From DG towards DQG, one inequality at a time: silyldiazene (H₃SiNNH), (8e, 8o)

The model geometry is Cs, with these bond lengths in Å: N1–N2 1.24; Si–N2 1.81; N1–H1 1.04; Si–H2, Si–H4 1.49; Si–H3 1.49. Angles: N1–N2–Si 117°, H3–Si–N2 114°, H2–Si–N2 106°, H1–N1–N2 108°. Dihedrals: H2–Si–N2–N1 −122°, N1–N2–Si–H3 0°, H1–N1–N2–Si 180°. H is the Coulomb Hamiltonian of 8 electrons in the 8 natural orbitals of a ¹A′ CASSCF/cc-pVDZ solution, with 12 inner orbitals (11 a′, 1 a″) kept full. This finite model is defined by its integrals in double precision, and its lower bounds say nothing about the continuum.

Orbitals (Cs labels; main atomic weights):
1 (a′): σ(Si–H2, Si–H4); H2/H4 1s 52%, Si 3p 23%
2 (a″): σ(Si–H2, Si–H4); H2/H4 1s 57%, Si 3p 40%
3 (a′): σ(N1–H1); N1 2p 55%, H1 1s 37%
4 (a″): π(N1–N2); N1 2p 50%, N2 2p 48%
5 (a″): π*(N1–N2); N1 2p 50%, N2 2p 48%
6 (a′): σ*(N1–H1); H1 1s 56%, N1 2p 26%
7 (a′): σ*(Si–H2, Si–H4); H2/H4 1s 43%, Si 3s 31%
8 (a″): σ*(Si–H2, Si–H4); Si 3p 51%, H2/H4 1s 38%

The determinant Φ with occupations |22220000⟩ lies at −400.1012 hartree. E is H's lowest singlet eigenvalue, in millihartree (mEh) from there, and −E will be called the correlation energy. Starting from the DG lower bound, how much does each short violated inequality of type Q buy?

Energy bounds are rounded outwards (lower ones down, upper ones up). The gaps and percentages that follow come from the printed numbers.

⟨H⟩ is linear in the one- and two-electron density matrices (the moments), so its minimum under conditions that every state obeys is a lower bound, here certified in interval arithmetic. The minimizing moments are called the optimum. With annihilators a, occupations n = a†a and their total N, ⟨B†B⟩ ≥ 0 for any linear combination B of monomials aa (D), a†a† (Q) or a†a (G). The moments are spin-invariant, and obey the sum rules ⟨X(N − 8)⟩ = ⟨XS_z⟩ = 0 for X = 1 or a†a.

Full CI (900 ¹A′ functions) gives a state Ψ with the leading weights |22220000⟩ 0.921, |22202000⟩ 0.046, |22020200⟩ 0.0092, |11220011⟩ 0.0072, |20220020⟩ 0.0030, |02220020⟩ 0.0027 and occupations 1.983, 1.979, 1.976, 1.900, 0.100, 0.024, 0.022, 0.016. Ψ proves E ≤ −92.249 and is numerically exact, so a lower bound's gap to that is its own slack. DG gives E ≥ −97.031, a gap of 5.2% of the correlation energy, and DQG gives E ≥ −95.557 (3.6%, in 0.2 s). Each step below finds a few monomials that expose a violation in the last optimum, imposes the condition on all their combinations (a small block of its matrix), and minimizes again. Progress is given as a share of the way from DG to DQG. Moments are uncertified, and those of the DG optimum include the occupations 1.982, 1.976, 1.973, 1.897, 0.106, 0.026, 0.022, 0.017.

Step 1. The optimum violates Q on orbitals 3 [σ(N1–H1)], 4 [π(N1–N2)] and 5 [π*(N1–N2)]. Take B₁ = a†₅↑a†₅↓, B₂ = a†₄↑a†₄↓ and B₃ = a†₃↑a†₃↓.
rounded mean of | Ψ | DG
B₁†B₁ = (1−n₅↑)(1−n₅↓) = 1 − n₅↑ − n₅↓ + n₅↑n₅↓ | 0.948 | 0.946
B₂†B₂ = (1−n₄↑)(1−n₄↓) = 1 − n₄↑ − n₄↓ + n₄↑n₄↓ | 0.048 | 0.050
B₃†B₃ = (1−n₃↑)(1−n₃↓) = 1 − n₃↑ − n₃↓ + n₃↑n₃↓ | 0.011 | 0.012
B₁†B₂ = a₅↓a₅↑a†₄↑a†₄↓ = a†₄↑a†₄↓a₅↓a₅↑ | −0.213 | −0.217
B₁†B₃ = a₅↓a₅↑a†₃↑a†₃↓ = a†₃↑a†₃↓a₅↓a₅↑ | −0.011 | −0.048
B₂†B₃ = a₄↓a₄↑a†₃↑a†₃↓ = a†₃↑a†₃↓a₄↓a₄↑ | 0.003 | −0.007
For B = B₁ + 3B₂ + 2B₃, the last column gives ⟨B†B⟩ = 0.946 + 9×0.050 + 4×0.012 − 6×0.217 − 4×0.048 − 12×0.007 = −0.134, against 0.138 in Ψ. Then E ≥ −96.521, up by 0.510, and 35% of the way.

Step 2. The optimum violates Q on orbitals 1 [σ(Si–H2, Si–H4)], 3 [σ(N1–H1)], 4 [π(N1–N2)] and 5 [π*(N1–N2)]. Take B₁ = a†₅↑a†₅↓, B₂ = a†₄↑a†₄↓ and B₃ = a†₁↑a†₃↓.
rounded mean of | Ψ | after step 1
B₁†B₁ = (1−n₅↑)(1−n₅↓) = 1 − n₅↑ − n₅↓ + n₅↑n₅↓ | 0.948 | 0.947
B₂†B₂ = (1−n₄↑)(1−n₄↓) = 1 − n₄↑ − n₄↓ + n₄↑n₄↓ | 0.048 | 0.051
B₃†B₃ = (1−n₁↑)(1−n₃↓) = 1 − n₁↑ − n₃↓ + n₁↑n₃↓ | 0.000 | 0.004
B₁†B₂ = a₅↓a₅↑a†₄↑a†₄↓ = a†₄↑a†₄↓a₅↓a₅↑ | −0.213 | −0.216
B₁†B₃ = a₅↓a₅↑a†₁↑a†₃↓ = a†₁↑a†₃↓a₅↓a₅↑ | −0.001 | −0.007
B₂†B₃ = a₄↓a₄↑a†₁↑a†₃↓ = a†₁↑a†₃↓a₄↓a₄↑ | 0.000 | −0.008
For B = B₁ + 4B₂ + 4B₃, the last column gives ⟨B†B⟩ = 0.947 + 16×0.051 + 16×0.004 − 8×0.216 − 8×0.007 − 32×0.008 = −0.213, against 0.004 in Ψ. Then E ≥ −96.483, up by 0.038, and 37% of the way.

Step 3. The optimum violates Q on orbitals 1 [σ(Si–H2, Si–H4)], 4 [π(N1–N2)] and 5 [π*(N1–N2)]. Take B₁ = a†₁↑a†₁↓ and B₂ = a†₄↑a†₅↓.
rounded mean of | Ψ | after step 2
B₁†B₁ = (1−n₁↑)(1−n₁↓) = 1 − n₁↑ − n₁↓ + n₁↑n₁↓ | 0.0041 | 0.0039
B₂†B₂ = (1−n₄↑)(1−n₅↓) = 1 − n₄↑ − n₅↓ + n₄↑n₅↓ | 0.0014 | 0.0004
B₁†B₂ = a₁↓a₁↑a†₄↑a†₅↓ = a†₄↑a†₅↓a₁↓a₁↑ | 0.0000 | −0.0051
In the last column the cross term's size exceeds the Cauchy–Schwarz limit √(0.0039×0.0004) = 0.0012. For B = B₁ + B₂, ⟨B†B⟩ = 0.0039 + 0.0004 − 2×0.0051 = −0.0059, against 0.0055 in Ψ. Then E ≥ −96.479, up by 0.004, and 37% of the way.

Step 4. The optimum violates Q on orbitals 1 [σ(Si–H2, Si–H4)], 4 [π(N1–N2)] and 5 [π*(N1–N2)]. Take B₁ = a†₅↑a†₅↓, B₂ = a†₄↑a†₄↓ and B₃ = a†₁↑a†₁↓.
rounded mean of | Ψ | after step 3
B₁†B₁ = (1−n₅↑)(1−n₅↓) = 1 − n₅↑ − n₅↓ + n₅↑n₅↓ | 0.948 | 0.946
B₂†B₂ = (1−n₄↑)(1−n₄↓) = 1 − n₄↑ − n₄↓ + n₄↑n₄↓ | 0.048 | 0.051
B₃†B₃ = (1−n₁↑)(1−n₁↓) = 1 − n₁↑ − n₁↓ + n₁↑n₁↓ | 0.004 | 0.004
B₁†B₂ = a₅↓a₅↑a†₄↑a†₄↓ = a†₄↑a†₄↓a₅↓a₅↑ | −0.213 | −0.216
B₁†B₃ = a₅↓a₅↑a†₁↑a†₁↓ = a†₁↑a†₁↓a₅↓a₅↑ | −0.001 | −0.010
B₂†B₃ = a₄↓a₄↑a†₁↑a†₁↓ = a†₁↑a†₁↓a₄↓a₄↑ | 0.000 | −0.008
For B = B₁ + 4B₂ + 4B₃, the last column gives ⟨B†B⟩ = 0.946 + 16×0.051 + 16×0.004 − 8×0.216 − 8×0.010 − 32×0.008 = −0.238, against 0.068 in Ψ. Then E ≥ −96.473, up by 0.006, and 38% of the way.

Step 5. The optimum violates Q on orbitals 2 [σ(Si–H2, Si–H4)], 4 [π(N1–N2)] and 5 [π*(N1–N2)]. Take B₁ = a†₂↑a†₂↓ and B₂ = a†₄↑a†₅↓.
rounded mean of | Ψ | after step 4
B₁†B₁ = (1−n₂↑)(1−n₂↓) = 1 − n₂↑ − n₂↓ + n₂↑n₂↓ | 0.0062 | 0.0053
B₂†B₂ = (1−n₄↑)(1−n₅↓) = 1 − n₄↑ − n₅↓ + n₄↑n₅↓ | 0.0014 | 0.0004
B₁†B₂ = a₂↓a₂↑a†₄↑a†₅↓ = a†₄↑a†₅↓a₂↓a₂↑ | 0.0000 | −0.0055
In the last column the cross term's size exceeds the Cauchy–Schwarz limit √(0.0053×0.0004) = 0.0015. For B = B₁ + B₂, ⟨B†B⟩ = 0.0053 + 0.0004 − 2×0.0055 = −0.0053, against 0.0076 in Ψ. Then E ≥ −96.466, up by 0.007, and 38% of the way.

Step 6. The optimum violates Q on orbitals 3 [σ(N1–H1)], 4 [π(N1–N2)] and 5 [π*(N1–N2)]. Take B₁ = a†₃↑a†₃↓ and B₂ = a†₄↑a†₅↓.
rounded mean of | Ψ | after step 5
B₁†B₁ = (1−n₃↑)(1−n₃↓) = 1 − n₃↑ − n₃↓ + n₃↑n₃↓ | 0.0105 | 0.0122
B₂†B₂ = (1−n₄↑)(1−n₅↓) = 1 − n₄↑ − n₅↓ + n₄↑n₅↓ | 0.0014 | 0.0004
B₁†B₂ = a₃↓a₃↑a†₄↑a†₅↓ = a†₄↑a†₅↓a₃↓a₃↑ | 0.0000 | 0.0059
In the last column the cross term's size exceeds the Cauchy–Schwarz limit √(0.0122×0.0004) = 0.0022. For B = B₁ − 2B₂, ⟨B†B⟩ = 0.0122 + 4×0.0004 − 4×0.0059 = −0.0098, against 0.0161 in Ψ. Then E ≥ −96.418, up by 0.048, and 42% of the way.

Step 7. The optimum violates Q on orbitals 3 [σ(N1–H1)], 4 [π(N1–N2)], 5 [π*(N1–N2)] and 6 [σ*(N1–H1)]. Take B₁ = a†₆↑a†₆↓, B₂ = a†₃↑a†₃↓ and B₃ = a†₄↑a†₅↓.
rounded mean of | Ψ | after step 6
B₁†B₁ = (1−n₆↑)(1−n₆↓) = 1 − n₆↑ − n₆↓ + n₆↑n₆↓ | 0.9862 | 0.9859
B₂†B₂ = (1−n₃↑)(1−n₃↓) = 1 − n₃↑ − n₃↓ + n₃↑n₃↓ | 0.0105 | 0.0123
B₃†B₃ = (1−n₄↑)(1−n₅↓) = 1 − n₄↑ − n₅↓ + n₄↑n₅↓ | 0.0014 | 0.0006
B₁†B₂ = a₆↓a₆↑a†₃↑a†₃↓ = a†₃↑a†₃↓a₆↓a₆↑ | −0.0990 | −0.1056
B₁†B₃ = a₆↓a₆↑a†₄↑a†₅↓ = a†₄↑a†₅↓a₆↓a₆↑ | 0.0000 | −0.0002
B₂†B₃ = a₃↓a₃↑a†₄↑a†₅↓ = a†₄↑a†₅↓a₃↓a₃↑ | 0.0000 | 0.0028
For B = B₁ + 7B₂ − 7B₃, the last column gives ⟨B†B⟩ = 0.9859 + 49×0.0123 + 49×0.0006 − 14×0.1056 + 14×0.0002 − 98×0.0028 = −0.1320, against 0.1833 in Ψ. Then E ≥ −96.352, up by 0.066, and 46% of the way.

Step 8. The optimum violates Q on orbitals 1 [σ(Si–H2, Si–H4)], 3 [σ(N1–H1)], 4 [π(N1–N2)] and 5 [π*(N1–N2)]. Take B₁ = a†₁↑a†₃↓ and B₂ = a†₄↓a†₅↑.
rounded mean of | Ψ | after step 7
B₁†B₁ = (1−n₁↑)(1−n₃↓) = 1 − n₁↑ − n₃↓ + n₁↑n₃↓ | 0.0002 | 0.0072
B₂†B₂ = (1−n₄↓)(1−n₅↑) = 1 − n₄↓ − n₅↑ + n₄↓n₅↑ | 0.0014 | 0.0006
B₁†B₂ = a₃↓a₁↑a†₄↓a†₅↑ = a†₄↓a†₅↑a₃↓a₁↑ | 0.0000 | −0.0041
In the last column the cross term's size exceeds the Cauchy–Schwarz limit √(0.0072×0.0006) = 0.0021. For B = B₁ + 2B₂, ⟨B†B⟩ = 0.0072 + 4×0.0006 − 4×0.0041 = −0.0068, against 0.0058 in Ψ. Then E ≥ −96.342, up by 0.010, and 47% of the way.

Step 9. The optimum violates Q on orbitals 2 [σ(Si–H2, Si–H4)] and 7, 8 [σ*(Si–H2, Si–H4)]. Take B₁ = a†₈↑a†₈↓, B₂ = a†₇↑a†₇↓ and B₃ = a†₂↑a†₂↓.
rounded mean of | Ψ | after step 8
B₁†B₁ = (1−n₈↑)(1−n₈↓) = 1 − n₈↑ − n₈↓ + n₈↑n₈↓ | 0.9879 | 0.9884
B₂†B₂ = (1−n₇↑)(1−n₇↓) = 1 − n₇↑ − n₇↓ + n₇↑n₇↓ | 0.9844 | 0.9869
B₃†B₃ = (1−n₂↑)(1−n₂↓) = 1 − n₂↑ − n₂↓ + n₂↑n₂↓ | 0.0062 | 0.0055
B₁†B₂ = a₈↓a₈↑a†₇↑a†₇↓ = a†₇↑a†₇↓a₈↓a₈↑ | 0.0046 | 0.0051
B₁†B₃ = a₈↓a₈↑a†₂↑a†₂↓ = a†₂↑a†₂↓a₈↓a₈↑ | −0.0504 | −0.0625
B₂†B₃ = a₇↓a₇↑a†₂↑a†₂↓ = a†₂↑a†₂↓a₇↓a₇↑ | −0.0560 | −0.0552
For B = B₁ + B₂ + 14B₃, the last column gives ⟨B†B⟩ = 0.9884 + 0.9869 + 196×0.0055 + 2×0.0051 − 28×0.0625 − 28×0.0552 = −0.2321, against 0.2175 in Ψ. Then E ≥ −96.324, up by 0.018, and 48% of the way.

Step 10. The optimum violates Q on orbitals 1, 2 [σ(Si–H2, Si–H4)], 4 [π(N1–N2)] and 7 [σ*(Si–H2, Si–H4)]. Take B₁ = a†₇↑a†₇↓, B₂ = a†₁↑a†₁↓ and B₃ = a†₂↑a†₄↓.
rounded mean of | Ψ | after step 9
B₁†B₁ = (1−n₇↑)(1−n₇↓) = 1 − n₇↑ − n₇↓ + n₇↑n₇↓ | 0.9844 | 0.9867
B₂†B₂ = (1−n₁↑)(1−n₁↓) = 1 − n₁↑ − n₁↓ + n₁↑n₁↓ | 0.0041 | 0.0047
B₃†B₃ = (1−n₂↑)(1−n₄↓) = 1 − n₂↑ − n₄↓ + n₂↑n₄↓ | 0.0006 | 0.0037
B₁†B₂ = a₇↓a₇↑a†₁↑a†₁↓ = a†₁↑a†₁↓a₇↓a₇↑ | −0.0539 | −0.0665
B₁†B₃ = a₇↓a₇↑a†₂↑a†₄↓ = a†₂↑a†₄↓a₇↓a₇↑ | 0.0072 | 0.0150
B₂†B₃ = a₁↓a₁↑a†₂↑a†₄↓ = a†₂↑a†₄↓a₁↓a₁↑ | −0.0006 | 0.0017
For B = B₁ + 10B₂ − 6B₃, the last column gives ⟨B†B⟩ = 0.9867 + 100×0.0047 + 36×0.0037 − 20×0.0665 − 12×0.0150 − 120×0.0017 = −0.1241, against 0.3236 in Ψ. Then E ≥ −96.320, up by 0.004, and 48% of the way.

Some later steps, taken in the same way:
step | type | the block's lowest eigenvalue | E ≥ | of the way | gap over −E
15 | Q | −0.00071 | −96.288 | 50% | 4.4%
20 | Q | −0.00018 | −96.254 | 53% | 4.3%
24 | Q | −0.000034 | −96.244 | 53% | 4.3%

At step 10, withdrawing the block of step 1, 2, 3, 4, 5, 6, 7, 8, 9 or 10 would cost 0.640, 0.034, 0.008, 0.006, 0.004, under 0.001, 0.072, 0.011, 0.011 or 0.004 mEh. After step 24 the search finds nothing more to add. After step 24, the whole matrix still has an eigenvalue of −0.010 in Q.